The anatomy of a DQG certificate for OF₂⁺, (13e, 9o)

The model geometry is C2v, with these bond lengths in Å: each O–F 1.30. Angle: F1–O–F2 108°. H is the Coulomb Hamiltonian of 13 electrons in the 9 natural orbitals of a ²B₁ CASSCF/cc-pVDZ solution, with 6 inner orbitals (4 a₁, 2 b₂) kept full. This finite model is defined by its integrals in double precision, and its lower bounds say nothing about the continuum.

Orbitals (C2v labels; main atomic weights):
1 (b₂): nonbonding; F 2p 96%
2 (a₁): nonbonding; F 2p 61%, O 2s 34%
3 (a₂): nonbonding π; F 2p 100%
4 (b₁): π(O–F); F 2p 66%, O 2p 33%
5 (a₁): σ(O–F); O 2p 51%, F 2p 47%
6 (b₂): σ(O–F); F 2p 61%, O 2p 37%
7 (b₁): π*(O–F); O 2p 66%, F 2p 34%
8 (a₁): σ*(O–F); F 2p 48%, O 2p 33%
9 (b₂): σ*(O–F); O 2p 51%, F 2p 41%

The determinant Φ with occupations |222222100⟩ and unpaired spins up lies at −272.9799 hartree. E is H's lowest doublet eigenvalue, in millihartree (mEh) from there, and −E will be called the correlation energy. Which spin and symmetry blocks of the D, Q and G conditions carry the lower bound, and which squares hold its slack?

Energy bounds are rounded outwards (lower ones down, upper ones up). The gaps and percentages that follow come from the printed numbers, except the channels' shares in Φ and Ψ, which are rounded to add up to 100%.

⟨H⟩ is linear in the one- and two-electron density matrices (the moments), so its minimum under conditions that every state obeys is a lower bound, here certified in interval arithmetic. The minimizing moments are called the optimum. With annihilators a, occupations n = a†a and their total N, ⟨B†B⟩ ≥ 0 for any linear combination B of monomials aa (D), a†a† (Q) or a†a (G). For aaa (T1) or a†aa (T2), the three-electron terms cancel in ⟨B†B + BB†⟩ ≥ 0. T2′ is ⟨B†B + CC†⟩ ≥ 0, where C is of type a†aa and B adds single annihilators to it. The moments are averaged over the doublet (Φ's and Ψ's below, too), and obey the sum rules ⟨S²⟩ = 3/4 and ⟨X(N − 13)⟩ = 0 for X = 1 or a†a. So the 13 electrons form 24 singlet and 54 triplet pairs, and the 5 holes 4 and 6. The singlet operators are P(p,q) = (a_p↑a_q↓ + a_q↑a_p↓)/√2, P(p,p) = a_p↑a_p↓ and C(p,q) = (a†_p↑a_q↑ + a†_p↓a_q↓)/√2, and the triplets are represented by R(p,q) = a_p↑a_q↑ and M(p,q) = a†_p↑a_q↓. Each condition thus splits into a singlet and a triplet channel, which are matrices with a row for each operator.

Full CI (473 ²B₁ functions) gives a state Ψ with the leading weights |222222100⟩ 0.900, |222211111⟩ 0.019, |221221210⟩ 0.010, |222112210⟩ 0.010, |222121201⟩ 0.010, |222202120⟩ 0.0092 and occupations 1.994, 1.992, 1.977, 1.976, 1.931, 1.926, 1.044, 0.087, 0.074. Ψ proves E ≤ −170.63 and is numerically exact, so a lower bound's gap to that is its own slack. DQG gives E ≥ −190.04 in 0.4 s, a gap of 19.41 mEh, or 11% of the correlation energy.

The multipliers found write H − L = Σ w B†B, with L the bound and w ≥ 0 in mEh, up to the sum rules and the spin average. So in Φ the squares add up to −L = 190.04 mEh. These are the largest, with the leading terms of each normalized B (all such details are uncertified).
block | terms of B that annihilate Φ | its other terms | w | ⟨B†B⟩ in Φ | product
G singlet A₁ | 0.57 C(6,9) − 0.55 C(5,8) − 0.35 C(4,7) + … | 0.19 C(7,7) − 0.18 C(7,4) − 0.14 C(8,5) + 0.14 C(9,6) − 0.12 C(3,3) + … | 1516 | 0.060 | 91.0
G singlet B₂ | 0.45 C(6,8) − 0.38 C(5,9) − 0.33 C(8,9) + … | −0.13 C(7,3) + 0.09 C(8,6) − 0.07 C(9,5) + 0.04 C(9,2) − 0.03 C(8,1) | 1855 | 0.023 | 42.7
G triplet A₁ | 0.48 M(6,9) − 0.46 M(2,8) − 0.46 M(5,8) + … | 0.10 M(8,5) − 0.08 M(9,6) − 0.07 M(7,7) + 0.05 M(7,4) + … | 689 | 0.020 | 13.8
Q singlet A₁ | 0.54 P†(3,3) + 0.44 P†(1,1) + 0.41 P†(2,2) + … | 0.08 P†(8,8) + 0.08 P†(9,9) | 472 | 0.012 | 5.66
That is 81% of the sum.

In Ψ they add up to the gap, and the bound would be exact if every B annihilated Ψ. These are the largest there.
block | terms of B that annihilate Φ | its other terms | w | ⟨B†B⟩ in Ψ | product
G singlet B₂ | 0.45 C(6,8) − 0.38 C(5,9) − 0.33 C(8,9) + … | −0.13 C(7,3) + 0.09 C(8,6) − 0.07 C(9,5) + 0.04 C(9,2) − 0.03 C(8,1) | 1855 | 0.0018 | 3.34
G singlet A₁ | 0.57 C(6,9) − 0.55 C(5,8) − 0.35 C(4,7) + … | 0.19 C(7,7) − 0.18 C(7,4) − 0.14 C(8,5) + 0.14 C(9,6) − 0.12 C(3,3) + … | 1516 | 0.0018 | 2.73
G triplet A₁ | 0.48 M(6,9) − 0.46 M(2,8) − 0.46 M(5,8) + … | 0.10 M(8,5) − 0.08 M(9,6) − 0.07 M(7,7) + 0.05 M(7,4) + … | 689 | 0.0020 | 1.38
G singlet B₂ | 0.57 C(2,6) − 0.50 C(8,9) − 0.36 C(6,8) + … | 0.09 C(7,3) − 0.05 C(8,6) + 0.04 C(9,5) − 0.02 C(9,2) + 0.02 C(8,1) | 278 | 0.0041 | 1.14
That is 44% of the sum.

Each channel's share of those two sums, over all its squares before rounding, and the bound without it:
channel | rows | in Φ | in Ψ | E ≥ without it | factor on the gap
D singlet | 45 | 2% | 2% | −192.1 | ×1.11
D triplet | 36 | < 1% | < 1% | −190.04 | ×1.00
Q singlet | 45 | 9% | 15% | −245.8 | ×3.87
Q triplet | 36 | 2% | 10% | −201.5 | ×1.59
G singlet | 81 | 74% | 55% | −703 | ×27.4
G triplet | 81 | 13% | 18% | −200.5 | ×1.54

Without the G singlet, the optimum violates G, for example on orbitals 8, 9 [σ*(O–F)]. For B = a†₉↑a₈↑, B†B = n₈↑(1−n₉↑) = n₈↑ − n₈↑n₉↑ has the mean 0.041 in Ψ, but −0.081 in that optimum.

Without the Q singlet, the optimum violates Q, for example on orbitals 3 [nonbonding π] and 7 [π*(O–F)]. Take B₁ = a†₃↑a†₃↓ and B₂ = a†₇↑a†₇↓.
rounded mean of | Ψ | optimum
B₁†B₁ = (1−n₃↑)(1−n₃↓) = 1 − n₃↑ − n₃↓ + n₃↑n₃↓ | 0.000 | −0.024
B₂†B₂ = (1−n₇↑)(1−n₇↓) = 1 − n₇↑ − n₇↓ + n₇↑n₇↓ | 0.000 | −0.035
B₁†B₂ = a₃↓a₃↑a†₇↑a†₇↓ = a†₇↑a†₇↓a₃↓a₃↑ | 0.000 | −0.122
The last column's −0.035 for B₂ is already impossible, and the cross term makes it worse. For B = B₁ + B₂, ⟨B†B⟩ = −0.024 − 0.035 − 2×0.122 = −0.303, against 0.000 in Ψ.

Without the Q triplet, the optimum violates Q, for example on orbitals 5, 6 [σ(O–F)] and 8, 9 [σ*(O–F)]. Take B₁ = a†₅↑a†₈↑ and B₂ = a†₆↑a†₉↑.
rounded mean of | Ψ | optimum
B₁†B₁ = (1−n₅↑)(1−n₈↑) = 1 − n₅↑ − n₈↑ + n₅↑n₈↑ | 0.012 | 0.005
B₂†B₂ = (1−n₆↑)(1−n₉↑) = 1 − n₆↑ − n₉↑ + n₆↑n₉↑ | 0.016 | 0.003
B₁†B₂ = a₈↑a₅↑a†₆↑a†₉↑ = a†₆↑a†₉↑a₈↑a₅↑ | 0.013 | 0.013
In the last column the cross term's size exceeds the Cauchy–Schwarz limit √(0.005×0.003) = 0.004. For B = B₁ − B₂, ⟨B†B⟩ = 0.005 + 0.003 − 2×0.013 = −0.018, against 0.002 in Ψ.

Without the G triplet, the optimum violates G, for example on orbitals 5, 6 [σ(O–F)] and 8, 9 [σ*(O–F)]. Take B₁ = a†₅↑a₆↓, B₂ = a†₆↑a₅↓ and B₃ = a†₈↑a₉↓.
rounded mean of | Ψ | optimum
B₁†B₁ = (1−n₅↑)n₆↓ = n₆↓ − n₅↑n₆↓ | 0.023 | 0.027
B₂†B₂ = n₅↓(1−n₆↑) = n₅↓ − n₅↓n₆↑ | 0.026 | 0.024
B₃†B₃ = (1−n₈↑)n₉↓ = n₉↓ − n₈↑n₉↓ | 0.025 | 0.006
B₁†B₂ = a†₆↓a₅↑a†₆↑a₅↓ = −a†₆↑a†₆↓a₅↓a₅↑ | −0.012 | −0.014
B₁†B₃ = a†₆↓a₅↑a†₈↑a₉↓ = a†₆↓a†₈↑a₉↓a₅↑ | 0.007 | 0.016
B₂†B₃ = a†₅↓a₆↑a†₈↑a₉↓ = a†₅↓a†₈↑a₉↓a₆↑ | 0.004 | 0.009
For B = B₁ + B₂ − B₃, the last column gives ⟨B†B⟩ = 0.027 + 0.024 + 0.006 − 2×0.014 − 2×0.016 − 2×0.009 = −0.021, against 0.028 in Ψ.

Without the D singlet, the optimum violates D, for example on orbitals 7 [π*(O–F)] and 8, 9 [σ*(O–F)]. Take B₁ = a₇↓a₇↑, B₂ = a₈↓a₈↑ and B₃ = a₉↓a₉↑.
rounded mean of | Ψ | optimum
B₁†B₁ = n₇↑n₇↓ | 0.044 | 0.066
B₂†B₂ = n₈↑n₈↓ | 0.019 | 0.028
B₃†B₃ = n₉↑n₉↓ | 0.015 | 0.024
B₁†B₂ = a†₇↑a†₇↓a₈↓a₈↑ | 0.000 | −0.043
B₁†B₃ = a†₇↑a†₇↓a₉↓a₉↑ | 0.000 | −0.040
B₂†B₃ = a†₈↑a†₈↓a₉↓a₉↑ | 0.011 | 0.001
For B = B₁ + B₂ + B₃, the last column gives ⟨B†B⟩ = 0.066 + 0.028 + 0.024 − 2×0.043 − 2×0.040 + 2×0.001 = −0.046, against 0.100 in Ψ.

Dropping a single symmetry block of G gives these lower bounds, and factors on the gap.
symmetry | rows | singlet | triplet
A₁ | 23 | −554 (×19.8) | −196.8 (×1.35)
A₂ | 18 | −191.9 (×1.10) | −190.52 (×1.02)
B₁ | 18 | −192.7 (×1.14) | −190.52 (×1.02)
B₂ | 22 | −499 (×16.9) | −193.5 (×1.18)

Adding three-index channels to DQG, one at a time:
added | rows | E ≥ | gap closed | seconds
T1 doublet | 240 | −186.74 | 17% | 0.7
T1 quartet | 84 | −189.85 | 1.0% | 0.4
T2′ doublet | 738 | −173.47 | 85% | 4.2
T2′ quartet | 324 | −183.75 | 32% | 0.8
all four | 1386 | −173.47 | 85% | 5.7